Metropolis dynamics of an Ising chain with second-neighbour coupling

Each site of an infinite chain has a spin + or −. A configuration's weight has a factor 1/3 for each pair of equal neighbours, 1/2 for each equal pair at distance 2 and 4 for each + spin. Each site flips at the rate min(1, new weight/old weight). Bound the generator's gap Δ in equilibrium.

All bounds are rounded outwards (lower ones down, upper ones up), and the certificate's g − Σa is rounded down. The percentage width comes from the printed bounds, as does the percentage after “at least”, which is rounded down.

Minus the generator is H = Σhᵢ, where hᵢ flips site i (the dot), and is a projector times the sum g of its two rates:
context | + → − | − → + | g
++·++ | 1 | 1/9 | 10/9
++·+− −+·++ | 1 | 4/9 | 13/9
++·−+ +−·++ | 1 | 1 | 2
++·−− +−·+− −+·−+ −−·++ | 1/4 | 1 | 5/4
+−·−+ | 1/9 | 1 | 10/9
+−·−− −−·−+ | 1/36 | 1 | 37/36
−+·+− | 9/16 | 1 | 25/16
−+·−− −−·+− | 1/16 | 1 | 17/16
−−·−− | 1/144 | 1 | 145/144

Path coupling gives Δ ≥ κ if a one-site difference between two copies always heals faster, by κ, than it spreads. It spreads to a neighbour at the difference of that neighbour's two flip rates. The worst contexts, one for each net rate:
context | healing rate | spreading rates at offsets −2,−1,1,2 | net
+++−·+−+− | 5/4 | 3/4, 8/9, 2/9, 5/9 | −7/6
++−+·++−+ | 13/9 | 1/3, 8/9, 3/4, 3/4 | −23/18
+−++·++−− | 10/9 | 3/4, 3/4, 3/4, 3/16 | −191/144
+++−·−+++ | 10/9 | 3/4, 5/9, 5/9, 3/4 | −3/2
+−++·++−+ | 10/9 | 3/4, 3/4, 3/4, 3/4 | −17/9
So it fails.

On 2 free sites (in parentheses) between fixed ones, the slowest blocks of H are
++(++,+−,−+,−−)+− (and 1 more with this spectrum): [[72,−36,−36,0], [−16,52,0,−36], [−4,0,13,−9], [0,−36,−36,72]]/36, characteristic polynomial x(x − 2)(324x² − 1233x + 754), eigenvalues 0, 0.765, 2, 3.04
++(++,+−,−+,−−)−+ (and 1 more with this spectrum): [[72,−36,−36,0], [−36,45,0,−9], [−16,0,20,−4], [0,−36,−36,72]]/36, characteristic polynomial x(x − 2)(36x² − 137x + 90), eigenvalues 0, 0.844, 2, 2.96
++(++,+−,−+,−−)−− (and 1 more with this spectrum): [[45,−9,−36,0], [−36,45,0,−9], [−16,0,17,−1], [0,−36,−36,72]]/36, characteristic polynomial x(576x³ − 2864x² + 4444x − 2109), eigenvalues 0, 0.914, 1.70, 2.36
−+(++,+−,−+,−−)+−: [[72,−36,−36,0], [−16,25,0,−9], [−16,0,25,−9], [0,−36,−36,72]]/36, eigenvalues 0, 25/36, 2, 97/36

On 3 free sites, the slowest blocks of H are
+−(+++,++−,+−+,+−−,−++,−+−,−−+,−−−)+− (and 1 more with this spectrum): [[432,−144,−144,0,−144,0,0,0], [−64,136,0,−36,0,−36,0,0], [−64,0,116,−36,0,0,−16,0], [0,−144,−144,292,0,0,0,−4], [−144,0,0,0,261,−81,−36,0], [0,−144,0,0,−144,292,0,−4], [0,0,−144,0,−144,0,297,−9], [0,0,0,−144,0,−144,−144,432]]/144, eigenvalues 0, 0.715, 1.08, 2.13, 2.24, …
−+(+++,++−,+−+,+−−,−++,−+−,−−+,−−−)−− (and 1 more with this spectrum): [[324,−36,−144,0,−144,0,0,0], [−144,261,0,−36,0,−81,0,0], [−64,0,104,−4,0,0,−36,0], [0,−144,−144,297,0,0,0,−9], [−64,0,0,0,109,−9,−36,0], [0,−144,0,0,−144,292,0,−4], [0,0,−144,0,−144,0,289,−1], [0,0,0,−144,0,−144,−144,432]]/144, eigenvalues 0, 0.700, 1.02, 2.05, 2.08, …

A short certificate, checked exactly, is M = 0.5{h₁,h₂} + 0.5{h₂,h₃} + {h₁,h₃} + ΣᵢΣ_P aᵢ(P) g(P) Pᵢ ≥ 0, where h = Σg(P) P, with one projector P for each context:
context | g | a₁, a₂, a₃ | g − Σa
++·++ | 10/9 | 0.25, 0.2, 0.28 | 0.381
++·+− | 13/9 | 0.35, 0.21, 0.5 | 0.384
++·−+ | 2 | 0.58, 0.34, 0.7 | 0.38
++·−− | 5/4 | 0.55, 0.13, 0.19 | 0.38
+−·++ | 2 | 0.71, 0.35, 0.56 | 0.38
+−·+− | 5/4 | 0.15, 0.36, 0.36 | 0.38
+−·−+ | 10/9 | 0.15, 0.4, 0.18 | 0.381
+−·−− | 37/36 | 2.6, −1.8, −0.16 | 0.387
−+·++ | 13/9 | 0.5, 0.21, 0.35 | 0.384
−+·+− | 25/16 | 0.52, 0.15, 0.51 | 0.3825
−+·−+ | 5/4 | 0.36, 0.36, 0.15 | 0.38
−+·−−, −−·+− | 17/16 | 0.3, 0.1, 0.28 | 0.3825
−−·++ | 5/4 | 0.2, 0.13, 0.54 | 0.38
−−·−+ | 37/36 | −0.2, −1.8, 2.64 | 0.387
−−·−− | 145/144 | 1.4, −2.2, 1.42 | 0.386
The anticommutators have total weight 1 at each distance up to 2, as in H², and farther terms commute and have products ≥ 0. So the translates of M add up to at most H² − 0.38H, and Δ ≥ 0.38.

The transfer matrix on ++, +−, −+, −− is [[4,6,0,0], [0,0,12,2], [8,3,0,0], [0,0,24,1]]/6. From 18x⁴ − 15x³ − 16x² − 45x − 18 = 0 its top eigenvalue is 2.014, with left vector (1, 0.7474, 1.010, 0.1349) and right (1, 1.347, 0.9966, 2.158). Unrounded, these give P(+++) = 0.1002, P(++−) = 0.2024, P(+−+) = 0.2239, P(+−−) = 0.0808, P(−++) = 0.2024, P(−+−) = 0.1022, P(−−+) = 0.0808, P(−−−) = 0.0073.

Upper bounds. A test function Σₓe^(ikx)uₓ gives Δ ≤ f/S, its Dirichlet form over its variance, per site. Below, [w] is 1 where the string w occurs and 0 elsewhere. For u = spin at k = 2π/3, f sums probability × rate × |change|² over one direction of each move that contributes: +(−→+)− 0.08080 × 1 × 4; ++(−→+)++ 0.09881 × 1/9 × 4; ++(−→+)+− 0.04992 × 4/9 × 4; −+(−→+)++ 0.04992 × 4/9 × 4; −+(−→+)+− 0.02521 × 1 × 4; −(−→+) 0.08809 × 1 × 4. S is the Fourier sum of the covariances at all distances, and both come from unrounded values. The best few distinct bounds from each length of string, with k the best multiple of π/2 or π/3 for each u:
u | mean | covariance at distance 0, 1, … | k | S | f | Δ ≤
spin | 0.214 | 0.954, −0.265, −0.179 | 2π/3 | 1.762 | 0.9978 | 0.567
[++] | 0.303 | 0.211, 0.00862, −0.0584 | 2π/3 | 0.2945 | 0.2422 | 0.823
[+−] | 0.305 | 0.212, −0.0928, −0.0177 | 2π/3 | 0.4092 | 0.3303 | 0.808
[++−] | 0.202 | 0.161, −0.0410, −0.0410 | 2π/3 | 0.303 | 0.318 | 1.05
[+−+] | 0.224 | 0.174, −0.0501, 0.00509 | 2π/3 | 0.2899 | 0.2360 | 0.815
[−++−] | 0.135 | 0.117, −0.0183, −0.0183, 0.0259 | 2π/3 | 0.22341 | 0.18025 | 0.807
Optimizing u on 3, 4, 5, 7, 9 sites (4, 8, 16, 64, 256 parameters, 0.8 s) gives Δ ≤ 0.544, 0.540, 0.5347, 0.5343, 0.5342 at k = 5π/8.

Lower bounds. Let εₘ be the least nonzero level of m consecutive terms with the worst fixed boundary. Terms more than 2 apart commute, so their products are ≥ 0, and ‖h‖ ≤ 2. Squaring the block and adding its translates, as Knabe did, then gives Δ ≥ (mεₘ − 2² × 2)/(m − 2), which no length below makes positive. More flexibly, a semidefinite program makes Σᵢⱼhᵢhⱼ/(m − |i − j|) − γΣhᵢ/m + Y⊗1 − 1⊗Y ≥ 0 on the block, where Y acts on the excited states of m − 1 terms, within each class of strings that they connect. Over all translates Y cancels and only distant products are missing, so H² ≥ γH and Δ ≥ γ.
m | largest matrix | εₘ ≥ | that boundary | unknowns in Y | γ | seconds
3 | 8 | 0.6996 | −+…−− | 96 | 0.423 | 0.1
4 | 16 | 0.7083 | −−…−− | 448 | 0.493 | 0.2
5 | 32 | 0.6165 | −+…+− | 1920 | 0.519 | 3
6 | 64 | 0.6226 | −+…−− | 7936 | 0.5279 | 90
7 | 128 | 0.6113 | −+…+− | – | not run | 0.09
8 | 256 | 0.5847 | −+…+− | – | not run | 0.5

What mattered at m = 5. Each version of that inequality is limited by a worst block state (uncertified), whose products at distance 0, 1, … add up to about the best γ, in units of its energy. With Y = 0 it has 18, 31, 2, 31, 18% of its energy on successive terms, whereas Y forces equal shares.
version | % of its energy in the leading contexts | products by distance | γ
Y = 0 | ++·+−: 16, −+·++: 16, +−·+−: 13, −+·−+: 13, the rest: 42 | 1.504, −0.770, −0.447, 0.010, 0.001 | 0.297
no products beyond distance 2 | ++·−+: 16.1, +−·++: 16.1, +−·+−: 12.4, −+·−+: 12.4, the rest: 43.0 | 1.534, −0.563, −0.489 | 0.482
full | ++·−+: 16, +−·++: 16, +−·+−: 12, −+·−+: 12, the rest: 44 | 1.540, −0.542, −0.494, 0.007, 0.008 | 0.519

So 0.5279 ≤ Δ ≤ 0.5342, a width of 1.2% of the upper bound. The level ε₈ exceeds Δ by at least 9.4%.